# Squares that vanish on the high-spin state: the three half-filled orbitals of FeCH₂⁻ with its Fe–C bond stretched to 2.50 Å, taken as a quartet

FeCH₂⁻, with its Fe–C bond stretched from 1.83 to 2.50 Å. It lies in the yz plane. Bond lengths in Å: C–H4 1.09. We keep 3 electrons in 3 localized ROHF/def2-SVP orbitals of the quartet, and freeze the other 32. Half filled in the mean field: 1 = dxy(Fe), 2 = d(Fe), 3 = dxz(Fe).

H = Σ h_pq E_pq + ½ Σ (pq|rs) (E_pq E_rs − δ_qr E_ps), where E_pq = a†_p↑ a_q↑ + a†_p↓ a_q↓. It is defined by these rounded integrals, in millihartree, with h_pq = h_qp and (pq|rs) = (qp|rs) = (rs|pq). Any others are zero.
h11 = −1809, h22 = −1759, h33 = −1776
(11|11) = 882, (11|22) = 802, (11|33) = 813, (22|22) = 838, (22|33) = 786, (33|33) = 880
(12|12) = 29, (13|13) = 34, (23|23) = 35

Proved bounds are rounded outwards. Means, estimates and other approximate numbers below are rounded one at a time, so a list of them can miss its exact total in the last digit, and one that shows as zero may just be small.

The determinant |↑↑↑⟩, with every spin up, is the only one with its spin, so it is an exact eigenstate. Its energy is E₀ = −1809 − 1759 − 1776 + 802 + 813 + 786 − 29 − 34 − 35 = −3041. Is it the lowest state of 3 electrons, and by how much? The aim is to decide that by writing H − E₀ as a sum of squares |A|² = A†A with nothing left over.

Diagonalizing in floating point finds no lower state, so try to prove that there is none.

## Which squares can appear

The squares must add up to zero in this state, so each A must annihilate it. Write E12 for E_pq with p = 1 and q = 2, n1 = E11 and T12 = E12 + E21. The state has no singlet pair to remove and no room to add one, so P_pp = a_p↓ a_p↑ and P_pq = a_q↓ a_p↑ + a_p↓ a_q↑ annihilate it, and so do their adjoints. No electron can move either, so E_pq − δ_pq annihilates it too. Operators that remove a triplet pair don't, so the repulsion of triplet pairs has to be disposed of in some other way. Between the pairs pq and rs it is (pr|qs) − (ps|qr), with the lower triangle
12: 773
13: 0, 779
23: 0, 0, 751

## Cancelling the triplet repulsion

Each electron has two partners, so for any symmetric matrix λ we may subtract λ(1) + λ(2) from the repulsion of every pair if we add 2 λ to h. With three orbitals, λ has just as many elements as the triplet matrix, and cancels it exactly. The diagonal needs λ_pp + λ_qq = (pp|qq) − (pq|pq), and the rest λ_pq = (pq|rr) − (pr|rq), where r is the third orbital:
λ11 = 400.5, λ22 = 372.5, λ33 = 378.5

What remains is H − E₀ = Σ M_xy P_x†P_y + f. Between the pairs pq and rs, M is half of (pr|qs) + (ps|qr) for the shifted repulsion:
P11: 81
P22: 29, 93
P33: 34, 35, 123
P12: 0, 0, 0, 29
P13: 0, 0, 0, 0, 34
P23: 0, 0, 0, 0, 0, 35
The one-electron part f vanishes in the high-spin state. With its highest level taken as zero, it is
f = 17 − 6 n2 − 11 n3

## Paying for the one-electron part

Let N_s = Σ |P_pp|² + ½ Σ_{p<q} |P_pq|² count the singlet pairs. It equals (3.75 − S(S + 1))/2 for total spin S, and so does the same sum for the adjoints. Call the margin of a matrix the largest γ for which its quadratic form is still a sum of squares after subtracting γ N_s. It is the lowest eigenvalue between normalized pairs, which we round down and check exactly. M has the margin 56.7, but f favours pairing the electrons in its lowest eigenvectors, and has to be paid for first.

The squares of the adjoints supply one-electron terms. For different p, q and r,
P_pp P_pp† − P_pp† P_pp = 1 − n_p
P_pq P_pq† − P_pq† P_pq = 2 − n_p − n_q
P_pq P_pp† − P_pp† P_pq = −E_pq
P_rq P_rp† − P_rp† P_rq = −E_pq
So look for a symmetric Q with Σ Q_xy (P_y P_x† − P_x† P_y) = f, up to a multiple of the fixed number of electrons. Then what remains is Σ Q_xy P_y P_x† + Σ (M − Q)_xy P_x†P_y. The simplest solution pays for each level with its own P_pp, and for each hop with the P_pp of the lower of its two orbitals:
Q(P22, P22) = 6, Q(P33, P33) = 11
Q has the margin 0 and M − Q has 54.6, so H − E₀ ≥ 54.6 N_s.

There are more unknowns than equations, so the other pairs can share the load. A numerical search for the largest total margin reaches about 56.7 (computed, not proved), and its rounded Q gains only 2 over the simplest solution, so we keep the simplest one.

## Result

So it is proved that the multiplet with S = 3/2 is the only ground state of this Hamiltonian, as Hund's first rule would suggest, with the energy −3041 exactly, and that every other spin lies above it by at least the amount in the table. Only these orbitals take part, and they were optimized for one spin, so this doesn't settle the molecule's own spin.
The last column comes from diagonalizing in floating point, and isn't part of the proof.

| S | N_s | lower bound on its energy minus E₀ | computed |
| --- | --- | --- | --- |
| 1/2 | 1.5 | 81.9 | 92.4 |

# The same method for the three half-filled orbitals of FeCH₂⁻ with its Fe–C bond stretched to 3.00 Å, taken as a quartet

FeCH₂⁻, with its Fe–C bond stretched from 1.83 to 3.00 Å. It lies in the yz plane. Bond lengths in Å: C–H4 1.09. We keep 3 electrons in 3 localized ROHF/def2-SVP orbitals of the quartet, and freeze the other 32. Half filled in the mean field: 1 = dxy(Fe), 2 = d(Fe), 3 = dxz(Fe).

H = Σ h_pq E_pq + ½ Σ (pq|rs) (E_pq E_rs − δ_qr E_ps), where E_pq = a†_p↑ a_q↑ + a†_p↓ a_q↓. It is defined by these rounded integrals, in millihartree, with h_pq = h_qp and (pq|rs) = (qp|rs) = (rs|pq). Any others are zero.
h11 = −1782, h22 = −1765, h33 = −1774
(11|11) = 873, (11|22) = 801, (11|33) = 807, (22|22) = 857, (22|33) = 797, (33|33) = 874
(12|12) = 32, (13|13) = 33, (23|23) = 33

The determinant |↑↑↑⟩, with every spin up, is the only one with its spin, so it is an exact eigenstate. Its energy is E₀ = −1782 − 1765 − 1774 + 801 + 807 + 797 − 32 − 33 − 33 = −3014. Is it the lowest state of 3 electrons, and by how much? The aim is to decide that by writing H − E₀ as a sum of squares |A|² = A†A with nothing left over.

Diagonalizing in floating point finds no lower state, so try to prove that there is none.

## Which squares can appear

The state has no singlet pair to remove and no room to add one, so P_pp = a_p↓ a_p↑ and P_pq = a_q↓ a_p↑ + a_p↓ a_q↑ annihilate it, and so do their adjoints. Operators that remove a triplet pair don't, so the repulsion of triplet pairs has to be disposed of in some other way. Between the pairs pq and rs it is (pr|qs) − (ps|qr), with the lower triangle
12: 769
13: 0, 774
23: 0, 0, 764

## Cancelling the triplet repulsion

Each electron has two partners, so for any symmetric matrix λ we may subtract λ(1) + λ(2) from the repulsion of every pair if we add 2 λ to h. The diagonal needs λ_pp + λ_qq = (pp|qq) − (pq|pq), and the rest λ_pq = (pq|rr) − (pr|rq), where r is the third orbital:
λ11 = 389.5, λ22 = 379.5, λ33 = 384.5

What remains is H − E₀ = Σ M_xy P_x†P_y + f. Between the pairs pq and rs, M is half of (pr|qs) + (ps|qr) for the shifted repulsion:
P11: 94
P22: 32, 98
P33: 33, 33, 105
P12: 0, 0, 0, 32
P13: 0, 0, 0, 0, 33
P23: 0, 0, 0, 0, 0, 33
The one-electron part f vanishes in the high-spin state. With its highest level taken as zero, it is
f = 5 − 3 n2 − 2 n3

## Paying for the one-electron part

Let N_s = Σ |P_pp|² + ½ Σ_{p<q} |P_pq|² count the singlet pairs. It equals (3.75 − S(S + 1))/2 for total spin S, and so does the same sum for the adjoints. M has the margin 63.6, but f favours pairing the electrons in its lowest eigenvectors, and has to be paid for first.

The simplest solution pays for each level with its own P_pp, and for each hop with the P_pp of the lower of its two orbitals:
Q(P22, P22) = 3, Q(P33, P33) = 2
Q has the margin 0 and M − Q has 62.4, so H − E₀ ≥ 62.4 N_s.

A numerical search for the largest total margin reaches about 63.7 (computed, not proved), and its rounded Q gains only 0.5 over the simplest solution, so we keep the simplest one.

## Result

So it is proved that the multiplet with S = 3/2 is the only ground state of this Hamiltonian, as Hund's first rule would suggest, with the energy −3014 exactly, and that every other spin lies above it by at least the amount in the table. Only these orbitals take part, and they were optimized for one spin, so this doesn't settle the molecule's own spin.
The last column comes from diagonalizing in floating point, and isn't part of the proof.

| S | N_s | lower bound on its energy minus E₀ | computed |
| --- | --- | --- | --- |
| 1/2 | 1.5 | 93.6 | 97.0 |

# The same method for the three half-filled orbitals of FeCH₂⁻ with its Fe–C bond stretched to 4.35 Å, taken as a quartet

FeCH₂⁻, with its Fe–C bond stretched from 1.83 to 4.35 Å. It lies in the yz plane. Bond lengths in Å: C–H4 1.09. We keep 3 electrons in 3 localized ROHF/def2-SVP orbitals of the quartet, and freeze the other 32. Half filled in the mean field: 1 = dxy(Fe), 2 = d(Fe), 3 = dxz(Fe).

H = Σ h_pq E_pq + ½ Σ (pq|rs) (E_pq E_rs − δ_qr E_ps), where E_pq = a†_p↑ a_q↑ + a†_p↓ a_q↓. It is defined by these rounded integrals, in millihartree, with h_pq = h_qp and (pq|rs) = (qp|rs) = (rs|pq). Any others are zero.
h11 = −1784, h22 = −1784, h33 = −1784
(11|11) = 871, (11|22) = 804, (11|33) = 804, (22|22) = 871, (22|33) = 805, (33|33) = 871
(12|12) = 33, (13|13) = 33, (23|23) = 33

The determinant |↑↑↑⟩, with every spin up, is the only one with its spin, so it is an exact eigenstate. Its energy is E₀ = −1784 − 1784 − 1784 + 804 + 804 + 805 − 33 − 33 − 33 = −3038. Is it the lowest state of 3 electrons, and by how much? The aim is to decide that by writing H − E₀ as a sum of squares |A|² = A†A with nothing left over.

Diagonalizing in floating point finds no lower state, so try to prove that there is none.

## Which squares can appear

The state has no singlet pair to remove and no room to add one, so P_pp = a_p↓ a_p↑ and P_pq = a_q↓ a_p↑ + a_p↓ a_q↑ annihilate it, and so do their adjoints. Operators that remove a triplet pair don't, so the repulsion of triplet pairs has to be disposed of in some other way. Between the pairs pq and rs it is (pr|qs) − (ps|qr), with the lower triangle
12: 771
13: 0, 771
23: 0, 0, 772

## Cancelling the triplet repulsion

Each electron has two partners, so for any symmetric matrix λ we may subtract λ(1) + λ(2) from the repulsion of every pair if we add 2 λ to h. The diagonal needs λ_pp + λ_qq = (pp|qq) − (pq|pq), and the rest λ_pq = (pq|rr) − (pr|rq), where r is the third orbital:
λ11 = 385, λ22 = 386, λ33 = 386

What remains is H − E₀ = Σ M_xy P_x†P_y + f. Between the pairs pq and rs, M is half of (pr|qs) + (ps|qr) for the shifted repulsion:
P11: 101
P22: 33, 99
P33: 33, 33, 99
P12: 0, 0, 0, 33
P13: 0, 0, 0, 0, 33
P23: 0, 0, 0, 0, 0, 33
The one-electron part f vanishes in the high-spin state. With its highest level taken as zero, it is
f = 2 − 2 n1

## Paying for the one-electron part

Let N_s = Σ |P_pp|² + ½ Σ_{p<q} |P_pq|² count the singlet pairs. It equals (3.75 − S(S + 1))/2 for total spin S, and so does the same sum for the adjoints. M has the margin 66, but f favours pairing the electrons in its lowest eigenvectors, and has to be paid for first.

The simplest solution pays for each level with its own P_pp, and for each hop with the P_pp of the lower of its two orbitals:
Q(P11, P11) = 2
Q has the margin 0 and M − Q has 66, so H − E₀ ≥ 66 N_s.

A numerical search for the largest total margin reaches about 66.0 (computed, not proved), and its rounded Q gains nothing over the simplest solution, so we keep the simplest one.

## Result

So it is proved that the multiplet with S = 3/2 is the only ground state of this Hamiltonian, as Hund's first rule would suggest, with the energy −3038 exactly, and that every other spin lies above it by at least the amount in the table. Only these orbitals take part, and they were optimized for one spin, so this doesn't settle the molecule's own spin.
The last column comes from diagonalizing in floating point, and isn't part of the proof.

| S | N_s | lower bound on its energy minus E₀ | computed |
| --- | --- | --- | --- |
| 1/2 | 1.5 | 99 | 99.0 |

# The same method for the three half-filled orbitals of B₂⁻ at 3.05 Å, taken as a quartet

B₂⁻, with its nuclei 3.05 Å apart along z. We keep 3 electrons in 3 localized ROHF/cc-pVDZ orbitals of the quartet, and freeze the other 8. Half filled in the mean field: 1 = πx(B1–B2), 2 = πy(B1–B2), 3 = σ(B1–B2).

H = Σ h_pq E_pq + ½ Σ (pq|rs) (E_pq E_rs − δ_qr E_ps), where E_pq = a†_p↑ a_q↑ + a†_p↓ a_q↓. It is defined by these rounded integrals, in millihartree, with h_pq = h_qp and (pq|rs) = (qp|rs) = (rs|pq). Any others are zero.
h11 = −494, h22 = −494, h33 = −549
(11|11) = 267, (11|22) = 247, (11|33) = 262, (22|22) = 267, (22|33) = 262, (33|33) = 303
(12|12) = 10, (13|13) = 13, (23|23) = 13

The determinant |↑↑↑⟩, with every spin up, is the only one with its spin, so it is an exact eigenstate. Its energy is E₀ = −494 − 494 − 549 + 247 + 262 + 262 − 10 − 13 − 13 = −802. Is it the lowest state of 3 electrons, and by how much? The aim is to decide that by writing H − E₀ as a sum of squares |A|² = A†A with nothing left over.

Diagonalizing in floating point finds no lower state, so try to prove that there is none.

## Which squares can appear

The state has no singlet pair to remove and no room to add one, so P_pp = a_p↓ a_p↑ and P_pq = a_q↓ a_p↑ + a_p↓ a_q↑ annihilate it, and so do their adjoints. Operators that remove a triplet pair don't, so the repulsion of triplet pairs has to be disposed of in some other way. Between the pairs pq and rs it is (pr|qs) − (ps|qr), with the lower triangle
12: 237
13: 0, 249
23: 0, 0, 249

## Cancelling the triplet repulsion

Each electron has two partners, so for any symmetric matrix λ we may subtract λ(1) + λ(2) from the repulsion of every pair if we add 2 λ to h. The diagonal needs λ_pp + λ_qq = (pp|qq) − (pq|pq), and the rest λ_pq = (pq|rr) − (pr|rq), where r is the third orbital:
λ11 = 118.5, λ22 = 118.5, λ33 = 130.5

What remains is H − E₀ = Σ M_xy P_x†P_y + f. Between the pairs pq and rs, M is half of (pr|qs) + (ps|qr) for the shifted repulsion:
P11: 30
P22: 10, 30
P33: 13, 13, 42
P12: 0, 0, 0, 10
P13: 0, 0, 0, 0, 13
P23: 0, 0, 0, 0, 0, 13
The one-electron part f vanishes in the high-spin state. With its highest level taken as zero, it is
f = 31 − 31 n3

## Paying for the one-electron part

Let N_s = Σ |P_pp|² + ½ Σ_{p<q} |P_pq|² count the singlet pairs. It equals (3.75 − S(S + 1))/2 for total spin S, and so does the same sum for the adjoints. M has the margin 20, but f favours pairing the electrons in its lowest eigenvectors, and has to be paid for first.

The simplest solution pays for each level with its own P_pp, and for each hop with the P_pp of the lower of its two orbitals:
Q(P33, P33) = 31
Q has the margin 0 and M − Q has 2, so H − E₀ ≥ 2 N_s.

A numerical search for the largest total margin reaches about 13.0 (computed, not proved), and its rounded Q is
Q(P11, P11) = 3, Q(P22, P22) = 3, Q(P33, P33) = 28, Q(P13, P13) = 6, Q(P23, P23) = 6, Q(P11, P22) = 3, Q(P11, P33) = 9, Q(P22, P33) = 9
Q has the margin 0 and M − Q has 12.5, so H − E₀ ≥ 12.5 N_s.

## Result

So it is proved that the multiplet with S = 3/2 is the only ground state of this Hamiltonian, as Hund's first rule would suggest, with the energy −802 exactly, and that every other spin lies above it by at least the amount in the table. Only these orbitals take part, and they were optimized for one spin, so this doesn't settle the molecule's own spin.
The last column comes from diagonalizing in floating point, and isn't part of the proof.

| S | N_s | lower bound on its energy minus E₀ | computed |
| --- | --- | --- | --- |
| 1/2 | 1.5 | 18.75 | 20.6 |